Barta bounds for the 3dδ level of FB¹³⁺ at R = 1.2

An electron in ℝ³ has H = −½Δ − 9/r_A − 5/r_B in atomic units, with A and B fixed 1.2 apart. With ξ = (r_A+r_B)/1.2 and η = (r_B−r_A)/1.2, 3dδ is ρ²e^(2iφ)f(ξ)g(η), in cylindrical ρ and φ, where f has no node and g has no node. We enclose its energy E without any integral.

Bounds are rounded outwards (lower ones down, upper ones up). Gaps come from the printed bounds.

The atomic ψ = ρ²e^(2iφ)exp(−3r_A) has Hψ/ψ = −9/2 − 5/r_B, which has no floor. With both cusps, ρ²e^(2iφ)exp(−3r_A − (5/3)r_B) has Hψ/ψ = −53/9 − 5cos θ, where AB subtends θ at the electron, so −98/9 ≤ E ≤ −8/9.

For E = −(25/18)p², 2r_Ar_B(H−E) acts on fg as the sum of
X = −(ξ²−1)∂² − 6ξ∂ + p²(ξ²−1) − 16.8ξ and Y = −(1−η²)∂² + 6η∂ + p²(1−η²) − 4.8η.
X's lowest eigenvalue α and Y's lowest β grow with p and cancel at 3dδ, so α + β ≥ 0 at some p proves E ≥ −(25/18)p². By Barta's inequality they lie within the ranges of Xf/f and Yg/g for positive trial functions.

From below, take p = 2.425, t = (ξ−1)/(ξ+1) in [0,1), and f = (ξ+1)^(0.47) e^(−2.425ξ)h(t). Then Xf/f has the term (4.85×3.47 − 16.8)ξ ≥ 0.0295, and the rest is −3.6895 − 1.1609t − [t(1−t)²h″ + (3 − 10.76t − 1.94t²)h′]/h. Put h = exp(∫v dt) with v = 0.1. That makes the rest
−3.9895 − 0.0949t + 0.214t² − 0.01t³,
whose turning and end values are −3.9895 at t = 0, −4.0001 at 0.23 and −3.8804 at 1. Adding the ξ term's 0.0295, α ≥ −3.971.
Put g = exp(∫v dη) with v = 0.9 + 0.8η. Then Yg/g = 5.8806 − 4.8η − 5.8806η² − (1−η²)(1.61 + 1.44η + 0.64η²) + 6η(0.9 + 0.8η)
= 4.2706 − 0.84η − 0.1106η² + 1.44η³ + 0.64η⁴,
whose turning and end values are 4.2000 at η = −1, 4.5231 at −0.49, 4.0249 at 0.42 and 5.4000 at 1. So β ≥ 4.024, α + β ≥ 0.053, and E ≥ −(25/18)(2.425)² ≥ −8.17. Here and below, coefficients are shown rounded, but each step and value uses the exact ones.

From above, take p = 2.39, and f = (ξ+1)^(0.51) e^(−2.39ξ)h(t). Then Xf/f has the term (4.78×3.51 − 16.8)ξ ≤ −0.0222, and the rest is −3.9678 − 1.2801t − [t(1−t)²h″ + (3 − 10.54t − 2.02t²)h′]/h. Put h = exp(∫v dt) with v = 0.1. That makes the rest
−4.2678 − 0.2361t + 0.222t² − 0.01t³,
whose turning and end values are −4.2678 at t = 0, −4.3322 at 0.55 and −4.2919 at 1. Adding the ξ term's −0.0222, α ≤ −4.290.
Put g = exp(∫v dη) with v = 1 + 0.5η. Then Yg/g = 5.7121 − 4.8η − 5.7121η² − (1−η²)(1.5 + η + 0.25η²) + 6η(1 + 0.5η)
= 4.2121 + 0.2η − 1.4621η² + η³ + 0.25η⁴,
whose turning and end values are 1.8000 at η = −1, 4.2193 at 0.07, 4.0385 at 0.71 and 4.2000 at 1. So β ≤ 4.220, α + β ≤ −0.07, and E ≤ −(25/18)(2.39)² ≤ −7.93.

At p = 2.425, α's floor −3.971 becomes −4.83 without the coefficient 0.1. At p = 2.425, β's floor 4.024 becomes 0.00 without the coefficient 0.9 and −0.60 without the coefficient 0.8. Without (ξ+1)^(0.47), Xf/f would fall like −2.25ξ and give no bound.

Tuning p and the polynomials in the two exponents, of the listed degrees in t and η, gives these bounds on E. It starts from a fit to the finite-difference results below. The slack is how far the floors lie under α and β at the true p.
degrees | lower | upper | gap/(−E) | slack under α, β | time
0, 0 | −15.7 | −6.7 | 112% | 0.9, 9 | 4 ms
0, 1 | −10.9 | −7.6 | 41% | 0.9, 4 | 40 ms
1, 2 | −8.13 | −7.97 | 2.0% | 0.002, 0.2 | 80 ms
1, 3 | −8.050 | −8.027 | 0.29% | 0.002, 0.006 | 70 ms
2, 4 | −8.0478 | −8.0437 | 0.051% | 0.0002, 0.003 | 80 ms
3, 6 | −8.046252 | −8.046190 | 0.00077% | <10⁻⁶, 0.0001 | 0.1 s
4, 8 | −8.0462106 | −8.0462073 | 4.1×10⁻⁵% | <10⁻⁶, 3×10⁻⁶ | 0.2 s

Finite differences, uncertified, give E ≈ −8.04621 and α = −β ≈ −4.155. At degree 2, the best Yg/g touches its floor at −1.00 (weight 0.09) and 0.43 (weight 0.91), the weights being the Lagrange multipliers of the search for the highest floor. As a distribution these have ⟨η⟩ = 0.30 and ⟨η²⟩ = 0.26, against the true 0.29 and 0.21.